Is there a gap in a qutrit chain with the moves 01 ↔ 10, 02 ↔ 20 and 11 ↔ 21?

Each site of an infinite chain has the states |0⟩, |1⟩, |2⟩, and H = Σhᵢ, where hᵢ acts on 2 consecutive sites as P₁ + P₂ + P₃ + P₄, with orthogonal projectors on
P₁: 2|01⟩ − |10⟩
P₂: |02⟩ − |20⟩
P₃: |11⟩ − 3|21⟩
P₄: |12⟩
Bound Δ, the infimum of the positive spectrum over all finite defects and domain walls between zero-energy states.

Lower bounds on the levels εₘ are rounded down.

The moves conserve the count N(1) + N(2). Up to period 3, the repeating patterns on which no term acts are 0 and 2.

On 3 sites, h₁+h₂ splits the strings on which it acts into connected classes:
001 010 100: [[4,−2,0], [−2,5,−2], [0,−2,1]]/5, eigenvalues 0, 3/5, 7/5
002 020 200 (and 1 more with this spectrum): [[1,−1,0], [−1,2,−1], [0,−1,1]]/2, eigenvalues 0, 1/2, 3/2
011 021 101 110 201 210: [[9,−3,−4,0,0,0], [−3,14,0,0,−5,0], [−4,0,10,−4,0,0], [0,0,−4,3,0,−3], [0,−5,0,0,13,−4], [0,0,0,−3,−4,11]]/10, eigenvalues 0.000990, 0.564, 0.680, 1.32, …
012 102 120: [[18,−4,0], [−4,7,−5], [0,−5,15]]/10, characteristic polynomial (x − 2)(5x² − 10x + 3), eigenvalues (5 − √10)/5, (5 + √10)/5, 2
111 121 211 221: [[2,−3,−3,0], [−3,19,0,0], [−3,0,10,−3], [0,0,−3,9]]/10, characteristic polynomial 1000x⁴ − 4000x³ + 5000x² − 2000x + 81, eigenvalues 0.0455, 0.702, 1.30, 1.95
112 212: [[11,−3], [−3,19]]/10, eigenvalues 1, 2
122: 1

Lower bounds. Let εₘ be the least nonzero level of m consecutive terms with open ends. Terms more than 1 apart commute, so their products are ≥ 0, and ‖h‖ ≤ 1. Squaring the block and adding its translates, as Knabe did, then gives Δ ≥ (mεₘ − 1)/(m − 1), which no length below makes positive. A semidefinite program also looks for a γ for which H² − γH splits into positive m-term pieces and positive distant products, so Δ ≥ γ.
m | largest matrix | εₘ ≥ | in the class of | unknowns in the program | γ | seconds
2 | 6 | 0.000990 | 011 | 4 | fails (≈ −0.56) | 0.02
3 | 16 | 0.00117 | 0011 | 50 | none | 0.04
4 | 40 | 0.00120 | 00011 | 364 | none | 0.1
5 | 120 | 0.00120 | 000011 | – | not run | 0.04
6 | 336 | 0.00121 | 0000011 | – | not run | 0.2

Upper bounds. H maps a finite defect in such patterns only to other shapes and positions of it, and any positive level among these is at least Δ (z is the Bloch phase per step, tried at ±1). A search of hundreds of defects for low levels gave these examples:
- …000 1 000… only hops, in steps of 1. On it 5H = 5 − 2z − 2z⁻¹. At z = 1 this is 1/5.
- …000 2 000… only hops, in steps of 1. On it 2H = 2 − z − z⁻¹. Its rank is 0 at z = 1 but 1 at z = −1. So a band rises continuously from zero, as about 0.50 times the squared change in wave number.

Hence Δ = 0, and no block of any length could give a positive bound.